Stretching zero-point energy of fluorogermane

Consider the 4 bonds of fluorogermane (SMILES [F][GeH3]), leaving out all other motion: 1 is Ge–F (1.751 Å, a = 1.75 Å⁻¹); 2, 3 and 4 are Ge–H (1.539 Å, a = 1.44 Å⁻¹). With Δrᵢ a bond's extension and aᵢ its Morse parameter, let xᵢ = aᵢΔrᵢ ∈ ℝ, pᵢ = −i∂/∂xᵢ and yᵢ = 1 − exp(−xᵢ). Wilson's kinetic matrix and B3LYP/def2-SVP force constants, rounded and without couplings under 0.4%, give symmetric matrices g and f. In cm⁻¹, H = p·gp + y·fy, with

p·gp = 3.42p₁² + 35.2(p₂² + p₃² + p₄²) − 0.33(p₁p₂ + p₁p₃ + p₁p₄) − 0.36(p₂p₃ + p₂p₄ + p₃p₄),
y·fy = 37000y₁² + 33100(y₂² + y₃² + y₄²) + 1200(y₁y₂ + y₁y₃ + y₁y₄).

Bound its lowest eigenvalue E. All claims are about this model, not about experiment.

Bounds, including any figure marked "at least", are rounded outwards (lower ones down, upper ones up); within lower bounds, ε and d·η/2 are rounded up, and the bonds' energies down, while the full N is shrunk slightly. The percentages below come from the printed numbers.

Uncoupled, each bond would be a Morse oscillator with energy √(gᵢᵢfᵢᵢ) − gᵢᵢ/4, in all 354.8696 + 3·1070.6072 = 3566.6912. Since |2gᵢⱼpᵢpⱼ| ≤ ε(gᵢᵢpᵢ² + gⱼⱼpⱼ²) for ε = |gᵢⱼ|/√(gᵢᵢgⱼⱼ), and likewise for f, paying for the cross terms leaves the shares (0.952, 0.972, 0.972, 0.972) of the gᵢᵢ and (0.946, 0.982, 0.982, 0.982) of the fᵢᵢ. So E ≥ 336.76 + 3·1046.01 = 3474.79, and with one quantum in bond 1 the next level is at least 4143.44.

Completing a square with any vector field F(x) gives p·gp ≥ div F − F·g⁻¹F. Take F = N(y − η) for a matrix N with diagonal d, so that div F = Σdᵢ(1 − yᵢ), and put η = f⁻¹d/2. What remains is a quadratic form, and

E ≥ tr N − d·η/2 whenever f − Nᵀg⁻¹N ⪰ 0.

For N = diag(353.7, 1072.8, 1072.8, 1072.8) that matrix has the pivots 395, 381, 286, 4.96, and E ≥ 3572.1 − 26.67. The choice N = √(gf) makes the matrix vanish. Its trace is half the sum of the harmonic frequencies 711.0, 2147.3, 2164.3, 2164.3, which before their rounding is at least 3593.5079. It has d = (355.41, 1079.37, 1079.37, 1079.37) and η = (0.00401, 0.0162, 0.0162, 0.0162), whose unrounded values give d·η/2 ≤ 26.9934. A rounded version that passes the test exactly is N = [355.4, −2.39, −2.39, −2.39; 10.35, 1079.34, −2.8, −2.8; 10.35, −2.8, 1079.34, −2.8; 10.35, −2.8, −2.8, 1079.34], which gives 3566.427.

From above, take the product of exp(−bᵢ(1 − mᵢ)xᵢ + bᵢyᵢ), with b = (104, 30.66, 30.66, 30.66) and means ⟨y⟩ = m = (0.00402, 0.0162, 0.0162, 0.0162). Its energy is 1769.748 (kinetic) + 1770.309 (variances) + 26.893 (m·fm). Ritz's method multiplies it by polynomials in y. Each distance below is to the best opposite bound, 3566.515739 or 3566.515741, relative to the anharmonic correction 26.9934.

method | bound | distance | time
N diagonal | ≥ 3545.43 | 78% | 20 ms
N full (16 entries) | ≥ 3566.5145 | 0.0046% | 4 ms
degree 0 (1 function) | ≤ 3566.95 | 1.6% | 30 ms
degree 2 (15 functions) | ≤ 3566.5208 | 0.019% | 30 ms
degree 4 (70 functions) | ≤ 3566.515748 | 3.3×10⁻⁵% | 30 ms
degree 6 (210 functions) | ≤ 3566.515741 | 7.4×10⁻⁶% | 60 ms

Temple's inequality, with the variance 0.0002860 at degree 6 and the next level's bound 4143.44, gives E ≥ 3566.515739. That beats the full N. So 3566.515739 ≤ E ≤ 3566.515741 for fluorogermane, and the uncoupled value is too high by at least 0.17.

Forcing some entries of N to zero, and maximizing its trace again, shows what the 2 kinds of pair with the largest |NᵢⱼNⱼᵢ| are worth; the loss is the fall in the lower bound. Couplings are relative to the geometric mean of the diagonal, and the correlation of the y's is the Ritz state's.

pairs | bonds | in g | in f | correlation | loss
(1,2) (1,3) (1,4) | Ge–F, Ge–H | −0.015 | 0.017 | −0.014 | 2.3
(2,3) (2,4) (3,4) | Ge–H, Ge–H | −0.005 | 0 | −0.002 | 16

For other masses, recalculate the full N, and the Ritz value at degree 6 with b and m adapted to the new g. A deuteron on bond 2 makes g₂₂ = 17.87 and 3260.4565 ≤ E ≤ 3260.4579.

Gaps and ratios use the printed bounds unless stated. Intermediate decimals and uncertified values are each rounded from full precision. The final lower bound is from Temple's inequality. The rounded N that is printed proves less.